Lehmann's bounds on three ¹Σ⁺ levels of BeHe₂⁶⁺ (line with spacings R and 2R, R = 1 bohr)

Two electrons move in the continuum around fixed nuclei: He(1), Be and He(2) lie on a line in that order, with spacings R and 2R, where R = 1. In atomic units Ĥ = h₁ + h₂ + 1/r₁₂, with h = −∇²/2 − 2/r_He(1) − 4/r_Be − 2/r_He(2). Energies omit the nuclear repulsion, 8/1 + 8/2 + 4/3 ≈ 13.333. The point group is C∞v, of whose rotations about the z axis only multiples of 45° are used to sort the states. In the sector ¹Σ⁺ (totally symmetric), the levels are E₀ ≤ E₁ ≤ …, with each multiplet counted once. Enclose the lowest few together.

Energy bounds are rounded outwards (lower ones and ρ down, upper ones up), and certified gaps are rounded up. Heights above E₀ and their percentages come from the printed bounds.

The states of h below −1.66 are counted by the eigenvalues above 1 of its Birman–Schwinger kernel. Expanding that in 1950 Sturmians, with a bound on the rest, shows that eigenvalue number 26 is at most 0.988, so there are only 25: 9×σ + 5×π + 2×δ + φ. Gaussian orbitals |i⟩ approximate those, and 6×σ + δ + 3×π more allow for correlation. Bounds on their residuals prove h ≥ Σ eᵢ|i⟩⟨i| − 1.66(1 − P), where P projects on all 39. These are the main ones used below, with their radius about the centre of charge, their mean inverse distance from each kind of centre (which shows where they sit) and their e:

orbital | √⟨r²⟩ | ⟨1/r_He(1)⟩ | ⟨1/r_Be⟩ | ⟨1/r_He(2)⟩ | e
1σ | 0.521 | 1.05 | 3.97 | 0.49 | −11.041
2σ | 1.28 | 2.28 | 1.24 | 0.38 | −6.124
3σ | 1.60 | 0.45 | 0.74 | 1.65 | −4.907
4σ | 1.6 | 0.56 | 0.98 | 1.09 | −3.896
5σ | 1.7 | 0.93 | 0.86 | 0.54 | −3.054
6σ | 2.4 | 0.82 | 0.64 | 0.36 | −2.702
7σ | 2.6 | 0.41 | 0.50 | 0.62 | −2.334

Without repulsion a configuration has its bare energy, the sum of its e. A state with an electron outside P is only known to lie above −11.041 − 1.66 = −12.701, a ceiling on every bound from these orbitals. Bazley's projection restores part of the repulsion: by Cauchy–Schwarz, 1/r₁₂ is at least the operator that is (Q r₁₂ Q)⁻¹ on a set Q of configurations and 0 elsewhere, so that replacement lowers every level.

Alone in Q, a configuration is lifted by 1/⟨r₁₂⟩, which is less than its true ⟨1/r₁₂⟩, while the others stay at their bare energies. The lowest few are:

sector | configuration | bare | ⟨r₁₂⟩ | bare + 1/⟨r₁₂⟩ | ⟨1/r₁₂⟩
¹Σ⁺ | (1σ)² | −11.041 − 11.041 = −22.082 | 0.5529 | −20.27 | 2.48
¹Σ⁺ | 1σ 2σ | −11.041 − 6.124 = −17.165 | 1.030 | −16.19 | 1.28
¹Σ⁺ | 1σ 3σ | −11.041 − 4.907 = −15.948 | 1.770 | −15.38 | 0.712
¹Σ⁺ | 1σ 4σ | −11.041 − 3.896 = −14.937 | 1.574 | −14.30 | 0.932
¹Σ⁺ | 1σ 5σ | −11.041 − 3.054 = −14.095 | 1.548 | −13.45 | 0.867
¹Σ⁺ | 1σ 6σ | −11.041 − 2.702 = −13.743 | 2.131 | −13.27 | 0.627
¹Σ⁺ | 1σ 7σ | −11.041 − 2.334 = −13.375 | 2.584 | −12.99 | 0.483

That projection supplies a ρ ≤ Eₙ. Take the lowest n Ritz functions ψ of K correlated Gaussians, with upper bounds λ and residuals r = (Ĥ − λ)ψ. If their matrix of (Ĥ − x)(Ĥ − ρ) has k negative eigenvalues, then at least k levels lie between x and ρ, so Eₙ₋ₖ > x. That is Lehmann's bound. Even with half its kinetic energy, h is certified to stay above −22. So with T the electrons' kinetic energy and any s > 0, Ĥ + c ≥ (T + s)/2 for c = 44 + s/2. Dividing the product by Ĥ + c gives a weighted bound, in which (ρ + c)μ takes the place of ‖r‖² when x is near λ, for a certified μ ≥ 2⟨r|(T + s)⁻¹|r⟩. For comparison, "one by one" estimates the gap from applying that to single functions from the top down, each taking as its ρ the better of the result for the level above and Bazley's bound on it.

¹Σ⁺ has 15·16/2 (σ⊗σ) + 8·9/2 (π⊗π) + 3·4/2 (δ⊗δ) + 1·2/2 (φ⊗φ) = 163 configurations. With Q made from the lowest orbitals:

orbitals | size of Q | E₀ ≥ | E₁ ≥ | E₂ ≥ | E₃ ≥
1 | 1 | −20.274 | −17.165 | −15.948 | −14.937
2 | 3 | −20.239 | −16.155 | −15.948 | −14.937
3 | 6 | −20.224 | −16.154 | −15.370 | −14.937
5 | 7 | −20.217 | −16.153 | −15.369 | −14.937
7 | 16 | −20.180 | −16.138 | −15.346 | −14.206
12 | 25 | −20.171 | −16.109 | −15.341 | −14.204
18 | 47 | −20.155 | −16.106 | −15.337 | −14.174
25 | 64 | −20.154 | −16.103 | −15.336 | −14.172
32 | 106 | −20.094 | −16.065 | −15.326 | −14.150
39 | 163 | −19.956 | −16.002 | −15.314 | −14.082

Take n = 3, ρ = −14.082, s = 10 and c = 49. In brackets is each Ritz value's gap to its weighted lower bound, with both rounded outwards:

K | λ₀ | λ₁ | λ₂ | seconds
12 | −19.626 (1.810) | −15.733 (5.172) | −15.134 (4.918) | 0.5
24 | −19.731 (0.260) | −15.881 (1.932) | −15.224 (2.125) | 0.9
48 | −19.746 (0.055) | −15.922 (0.286) | −15.264 (0.475) | 2.4
96 | −19.7496 (0.0066) | −15.928 (0.032) | −15.270 (0.063) | 7.1
192 | −19.75003 (0.00068) | −15.9287 (0.0033) | −15.2718 (0.0058) | 23
384 | −19.750075 (0.000067) | −15.92885 (0.00039) | −15.27195 (0.00072) | 87

At K = 384, the certified gaps compare with the estimates from the matrix's diagonal alone:

level | ‖r‖²/(ρ − λ) | unweighted gap | μ(ρ + c)/(ρ − λ) | weighted gap | one by one
E₀ | 1.58/5.668075 ≈ 0.28 | 0.29 | 1.07×10⁻⁵·34.918/5.668075 ≈ 6.6×10⁻⁵ | 0.000067 | 9.3×10⁻⁵
E₁ | 1.35/1.84685 ≈ 0.73 | 0.74 | 1.99×10⁻⁵·34.918/1.84685 ≈ 0.00038 | 0.00039 | 0.0010
E₂ | 1.35/1.18995 ≈ 1.1 | 1.2 | 2.40×10⁻⁵·34.918/1.18995 ≈ 0.00070 | 0.00072 | 0.00070

level | leading configurations (uncertified) | best enclosure | height above E₀
E₀ | (1σ)² 98% | [−19.750142, −19.750075] | —
E₁ | 1σ 2σ 96% | [−15.92924, −15.92885] | [3.820835, 3.821292] (±0.0060%)
E₂ | 1σ 3σ 94% | [−15.27267, −15.27195] | [4.477405, 4.478192] (±0.0088%)